Stark shift of phosphetane at 30 kV/cm

Treat phosphetane (SMILES C1CPC1), in one puckered conformation, as a rigid rotor with principal axes a, b and c, ignoring nuclear spin and any torsion or inversion (whose tunnelling can average away a component of a real dipole). Its calculated dipole (B3LYP/def2-SVPD) is 1.23 D along the a axis and 0.23 D along the c axis. With no angular momentum about the field, a state is a function of the field's direction n = (x, y, z) in the frame (a, b, c). In GHz, with its rounded rotational constants, a coupling of 0.5034 per D·kV/cm and L = −i n×∇ on the unit sphere,

H = 9.51 L_x² + 6.14 L_y² + 4.25 L_z² − 18.6x − 3.5z.

Bound its lowest eigenvalue E, and how well 30 kV/cm orients the dipole. All claims are about this model, not about experiment.

Bounds, including derived ones and any figure marked "at least", are rounded outwards (lower ones down, upper ones up), and the field term's minimum is rounded down. Gaps and percentages come from the printed bounds.

The field term alone gives E ≥ −18.9265. To use the kinetic energy, take Barta's bound E ≥ min Hψ/ψ with ψ = exp(k·n). The linear part of this local energy is (10.39k_x − 18.6)x + (15.65k_z − 3.5)z, when k_y = 0, and the rest is −9.51(n×k)_x² − 6.14(n×k)_y² − 4.25(n×k)_z². Cancelling the linear part, with k ≈ (1.79, 0, 0.224), proves E ≥ −20.0, worse than before. The better choice k = (1, 0, 0.147) has

Hψ/ψ ≈ −8.21x − 1.199z − 0.133x² + 1.805xz − 4.456y² − 6.14z².

Add 6.28(x² + y² + z² − 1), which is zero, and complete the squares:

6.147(x + 0.1468z − 0.6678)² + 1.824y² + 0.007479(z + 0.4)² − 9.022.

Done in exact fractions, this gives E ≥ −9.03.

From above, k = (1.25, 0, 0.17) has |⟨n⟩| = coth 2|k| − 1/(2|k|) = 0.616602, with |k| = 1.26151, and energy (0.616602/1.26151)(5.195·1.25² + 7.825·0.17² − 18.6·1.25 − 3.5·0.17). Hence E ≤ −7.576.

For a convergent ladder, keep the spherical harmonics up to J, and within the rest replace the field term by its minimum, about −18.9265. That lowers H and leaves only shell J + 1 coupled; higher shells lie above 4.25(J + 2)(J + 3) − 18.9265. At J = 0 the coupled levels solve E = −18.6²/[3(−8.54 − E)] − 3.5²/[3(−3.28 − E)], the rest of shell 1 lies at −5.17, and the bound is the least of all these.

J | lower | Ritz (upper) | gap/|E| | time
0 | −16 | 0 | 209% | 5 ms
1 | −8.4 | −6.8 | 21% | 6 ms
2 | −7.650 | −7.611 | 0.51% | 5 ms
3 | −7.63947 | −7.63904 | 0.0056% | 5 ms
4 | −7.6393899 | −7.6393877 | 2.9×10⁻⁵% | 6 ms
5 | −7.6393897 | −7.6393896 | 1.3×10⁻⁶% | 10 ms

So the exponentials miss E by 18% from below and 0.83% from above, and the ladder passes them at J = 1 and J = 2. Second-order perturbation theory, −(18.6²/10.39 + 3.5²/15.65)/3 = −11.36, is too low by at least 3.7. Harmonic libration about the field, with quanta 12.95 and 15.25, gives half their sum less 18.9265, or −4.827, too high by at least 2.8. Taken alone, the dipole along a gives [−7.4899, −7.4898] and the dipole along c gives [−0.25784, −0.25783]; their sum is too low by at least 0.10.

E is concave in the field, and its slope against the relative field is −√(18.6² + 3.5²)⟨cos⟩, for the angle between dipole and field. At 29.7 and 30.3 kV/cm it is at least −7.52242 and −7.75675, against at most −7.63938 midway. So (−7.52242 + 7.63938)/0.01 ≤ √(18.6² + 3.5²)⟨cos⟩ ≤ (−7.63938 + 7.75675)/0.01, and for phosphetane ⟨cos⟩ lies in [0.6179, 0.6202]. The last Ritz state has ⟨n⟩ = (0.614, 0, 0.085), uncertified, for a dipole along (0.983, 0, 0.185). The next eigenvalue of this H, 10.39 above E without a field, lies in [10.34627, 10.34628] by the last row's matrices, which is 17.9856 to 17.9857 above it.

Gaps and ratios use the printed bounds unless stated. Intermediate decimals and uncertified values are each rounded from full precision, but the libration estimate uses the printed ones. The comparisons with E use the table's best bounds, which are tighter than the worked exponentials'.